Completing the square for a three-term power-law potential in three dimensions

(a) A particle in three dimensions has H = −∇² + V with V = 4r² − 9r − 1/r (ħ²/2m = 1). E₀ is its lowest energy with angular momentum ℓ = 3. Bound E₀ from below by factorizing H, and from above by a trial state.
(b) As in (a), with V = 4r² − 9r − 6/r.
(c) As in (a), with V = 4r² − 9r − 10/r.

Bounds are rounded outwards (lower ones down, upper ones up). Gaps, and the percentages by which bounds miss, come from the rounded numbers as printed.

(a) Writing ψ = r³Yf(r), with Y a spherical harmonic, makes f a radial function in 9 dimensions, with ∇²f = f″ + 8f′/r and weight r⁸.

For real W(r), integrating ‖f′ + Wf‖² by parts gives H = A†A + U, with A = d/dr + W and U = V + div W − W², where div W = W′ + 8W/r (it is enough to treat f that vanish near r = 0). As A†A ≥ 0, E₀ ≥ inf U, and a number lies under U if the difference can be written with no negative term.

With W = a, U = 4r² − 9r − a² + (8a − 1)/r, and inf U is largest near a = 2.24. For W = 2,
  div W = 16/r and W² = 4
  U = 4r² − 9r − 4 + 15/r
  r(U − 1) = 4r³ − 9r² − 5r + 15 = 4r(r − 7/4)² + 5(r − 69/40)² + 39/320 ≥ 0
so E₀ ≥ 1.

With W = kr + b + a/r, U = (4 − k²)r² − (2bk + 9)r − 2ak − b² + 9k + (−2ab + 8b − 1)/r + (7a − a²)/r², and inf U is largest near a = 0.659, b = −1.41 and k = 1.86. For W = 37r/20 − 139/100 + 13/(20r),
  div W = 333/20 − 278/(25r) + 91/(20r²) and W² = 1369r²/400 − 5143r/1000 + 43371/10000 − 1807/(1000r) + 169/(400r²)
  U = 231r²/400 − 3857r/1000 + 123129/10000 − 10313/(1000r) + 1651/(400r²)
  r²(U − 5567/2000) = 231r⁴/400 − 3857r³/1000 + 47647r²/5000 − 10313r/1000 + 1651/400 = (231/400)(r² − 551r/165 + 8/3)² + (619/66000)(r − 913/619)² + 133/309500 ≥ 0
so E₀ ≥ 5567/2000 > 2.783.

Upper bound. The mean energy of any trial state is at least E₀. The state f = e^(−a²r²/2) has ⟨rⁿ⁺²⟩/⟨rⁿ⟩ = (n + 9)/(2a²) and ⟨r⟩ = 128/(35√π·a), and kinetic energy 9a²/2. So ⟨H⟩ = 9a²/2 + 18/a² − 1152/(35√π·a) − 32a/(35√π), which has a minimum near a = 1.15, and a = 7/6 gives E₀ ≤ 49/8 + 648/49 − 6912/(245√π) − 16/(15√π) < 2.831.

So 2.783 ≤ E₀ ≤ 2.831, a gap of 0.81% of the kinetic energy (5.91). Numerically (uncertified) E₀ ≈ 2.7965. On the same scale the lower bounds 1.000 and 2.783 miss it by 30% and 0.23%, and the upper by 0.58%. In the numerical state, and for the last W, ⟨A†A⟩ makes up 2% of E₀ − 5567/2000 and ⟨U − 5567/2000⟩ the other 98%.

(b) With W = a, U = 4r² − 9r − a² + (8a − 6)/r, and inf U is largest near a = 2.37. For W = 2,
  div W = 16/r and W² = 4
  U = 4r² − 9r − 4 + 10/r
  r(U + 2) = 4r³ − 9r² − 2r + 10 = (r − 5/3)²(4r + 1/3) + 4(r − 3/2)² + 2/27 ≥ 0
so E₀ ≥ −2.

With W = br + a/r, U = (4 − b²)r² − 9r + 9b − 2ab − 6/r + (7a − a²)/r², and inf U is largest near a = 0.135 and b = 1.38. For W = 7r/5 + 3/(20r),
  div W = 63/5 + 21/(20r²) and W² = 49r²/25 + 21/50 + 9/(400r²)
  U = 51r²/25 − 9r + 609/50 − 6/r + 411/(400r²)
  r²(U + 9/20) = 51r⁴/25 − 9r³ + 1263r²/100 − 6r + 411/400 = (51/25)(r² − 75r/34 + 5/8)² + (261/1700)(r − 425/348)² + 19/11600 ≥ 0
so E₀ ≥ −9/20 = −0.45.

Upper bound. The state f = e^(−a²r²/2) has ⟨rⁿ⁺²⟩/⟨rⁿ⟩ = (n + 9)/(2a²) and ⟨r⟩ = 128/(35√π·a), and kinetic energy 9a²/2. So ⟨H⟩ = 9a²/2 + 18/a² − 1152/(35√π·a) − 192a/(35√π), which has a minimum near a = 1.21, and a = 6/5 gives E₀ ≤ 162/25 + 25/2 − 192/(7√π) − 1152/(175√π) < −0.2088.

So −0.4500 ≤ E₀ ≤ −0.2088, a gap of 3.7% of the kinetic energy (6.54). Numerically (uncertified) E₀ ≈ −0.21187. On the same scale the lower bounds −2.0000 and −0.4500 miss it by 27% and 3.6%, and the upper by 0.047%. In the numerical state, and for the last W, ⟨A†A⟩ makes up 3% of E₀ + 9/20 and ⟨U + 9/20⟩ the other 97%.

(c) With W = a, U = 4r² − 9r − a² + (8a − 10)/r, and inf U is largest near a = 2.49. For W = 5/2,
  div W = 20/r and W² = 25/4
  U = 4r² − 9r − 25/4 + 10/r
  r(U + 17/4) = 4r³ − 9r² − 2r + 10 = (r − 5/3)²(4r + 1/3) + 4(r − 3/2)² + 2/27 ≥ 0
so E₀ ≥ −17/4 = −4.25.

Upper bound. The state f = e^(−a²r²/2) has ⟨rⁿ⁺²⟩/⟨rⁿ⟩ = (n + 9)/(2a²) and ⟨r⟩ = 128/(35√π·a), and kinetic energy 9a²/2. So ⟨H⟩ = 9a²/2 + 18/a² − 1152/(35√π·a) − 64a/(7√π), which has a minimum near a = 1.26, and a = 5/4 gives E₀ ≤ 225/32 + 288/25 − 4608/(175√π) − 80/(7√π) < −2.752.

So −4.250 ≤ E₀ ≤ −2.752, a gap of 21% of the kinetic energy (7.21). Numerically (uncertified) E₀ ≈ −2.7634. On the same scale the lower bound misses it by 21%, and the upper by 0.16%. In the numerical state, ⟨A†A⟩ makes up 22% of E₀ + 17/4 and ⟨U + 17/4⟩ the other 78%.